Ground-state bootstrap of three coupled Kerr oscillators with two-photon driving

Bosonic modes a, b and c have, with no cut-off on the number of quanta,
  H = a†²a² − a†a + 0.5(a†² + a²) + b†²b² − b†b + 0.5(b†² + b²) + c†²c² − c†c + 0.5(c†² + c²) − 0.5(a†b†a + a†ab) − 0.5(b†c†b + b†bc) − 0.5(a†c†a + a†ac).
Bound its lowest eigenvalue E₀ on both sides.

Bounds, including derived ones, are rounded outwards (lower ones down, upper ones up). Widths and growth factors come from the printed numbers.

Means are taken in a ground state, averaged over a → −a and complex conjugation, so they are real. The equations of motion are
  [a, H] = 2a†a² − 0.5b†a − 0.5ab − 0.5c†a − 0.5ac + a† − a
  [b, H] = 2b†b² − 0.5a†a − 0.5c†b − 0.5bc + b† − b
  [c, H] = 2c†c² − 0.5a†a − 0.5b†b + c† − c
Stationarity, ⟨[O, H]⟩ = 0, gives
  O = b: 2⟨b†b²⟩ − 0.5⟨a†a⟩ − 0.5⟨bc⟩ − 0.5⟨c†b⟩ = 0
  O = c: 2⟨c†c²⟩ − 0.5⟨a†a⟩ − 0.5⟨b†b⟩ = 0
  O = a²: 4⟨a†a³⟩ − ⟨a²b⟩ − ⟨b†a²⟩ − ⟨a²c⟩ − ⟨c†a²⟩ + 2⟨a†a⟩ + 1 = 0
  O = b²: 4⟨b†b³⟩ − ⟨a†ab⟩ − ⟨b²c⟩ − ⟨c†b²⟩ + 2⟨b†b⟩ + 1 = 0
  O = c²: 4⟨c†c³⟩ − ⟨a†ac⟩ − ⟨b†bc⟩ + 2⟨c†c⟩ + 1 = 0
No operator lowers the ground energy, so ⟨O†[H, O]⟩ ≥ 0:
  O = a: −2⟨a†²a²⟩ + ⟨a†ab⟩ + ⟨a†ac⟩ − ⟨a²⟩ + ⟨a†a⟩ ≥ 0
  O = a†: 2⟨a†²a²⟩ − ⟨a†ab⟩ − ⟨a†ac⟩ + ⟨a²⟩ + 3⟨a†a⟩ − ⟨b⟩ − ⟨c⟩ − 1 ≥ 0
  O = b: −2⟨b†²b²⟩ + 0.5⟨a†ab⟩ + ⟨b†bc⟩ − ⟨b²⟩ + ⟨b†b⟩ ≥ 0
  O = b†: 2⟨b†²b²⟩ − 0.5⟨a†ab⟩ − ⟨b†bc⟩ + ⟨b²⟩ + 3⟨b†b⟩ − ⟨c⟩ − 1 ≥ 0
  O = a†a: −2⟨a²⟩ ≥ 0
  O = a†b: 2⟨a†²b†a²b⟩ − 2⟨a†b†²ab²⟩ + 0.5⟨a†²a²b⟩ − ⟨a†b†ab²⟩ + ⟨b†a²b⟩ − ⟨a†ab²⟩ + 4⟨a†b†ab⟩ − 2⟨b†²b²⟩ + ⟨a†ab⟩ − ⟨b†b²⟩ − ⟨b²⟩ ≥ 0

By themselves, squares O†O with O above degree 2 add nothing, since their leading terms can't cancel. They count in the rows that impose both ⟨O†O⟩ ≥ 0 and ⟨O†[H, O]⟩ ≥ 0. The table has the least and greatest ⟨H⟩ that the constraints allow, for all O up to a degree, from exactly checked semidefinite duals. The width between them is relative to 2.48, the best upper bound's gain over the best coherent state, whose energy is about −3.927.

constraints | free moments | lower | upper | width | seconds
squares only | 64 | −6.80 | none | — | 0.1
both, degree 2 | 115 | −6.75 | −1.47 | 2.1 | 0.7
both, degree 3 | 421 | −6.495 | −4.70 | 0.72 | 43

A trial state with 18 oscillator states a mode gives E₀ ≤ −6.410. With constraints left out at degree 3, each bound's distance from the opposite end of the best interval, [−6.495, −6.410], grows by the factor in brackets:

restriction | lower | upper
O above degree 2 only annihilates | −6.68 (×3.2) | −1.82 (×2.6)
O above degree 2 has at most one creation operator | −6.54 (×1.5) | −2.05 (×2.5)
no O above degree 2 mixes modes | −6.57 (×1.9) | −4.03 (×1.4)
⟨O†[H, O]⟩ ≥ 0 only to degree 2, stationarity kept | −6.508 (×1.2) | −2.15 (×2.4)
⟨O†O⟩ only to degree 2 | −6.69 (×3.3) | −3.73 (×1.5)

With ⟨H⟩ at most the trial state's energy, the constraints bound other means, beside uncertified values.

mean of | certified at degree 3 | an optimum with squares only
a†a | [1.85, 2.33] | 2.14
b†b | [1.63, 1.79] | 1.77
c†c | [1.368, 1.442] | 1.46
a†²a² | [2.2, 3.8] | 3.12
a†² + a² | [−3.22, −2.43] | −3.03
a†b†ab | [3.10, 4.08] | 3.81

The best coherent state, rounded to a = 1.2i, b = 0.4 + 1.1i and c = 0.7 + 0.7i, gives E₀ ≤ −3.912. On the Fock states |2, 1, 1⟩, |2, 1, 2⟩, |2, 2, 1⟩, |2, 2, 2⟩, |4, 2, 1⟩,
  H = [−2, −1.5√2, −√2, 0, 0; −1.5√2, −1, 0, −√2, 0; −√2, 0, −1, −2√2, √3; 0, −√2, −2√2, 0, 0; 0, 0, √3, 0, 7],
and the vector (1, 0.79, 0.94, 0.76, −0.14) gives E₀ ≤ −5.0. The ratio ⟨a†²a²⟩/⟨a†a⟩² is in [0.40, 1.12], which doesn't decide between bunching and antibunching.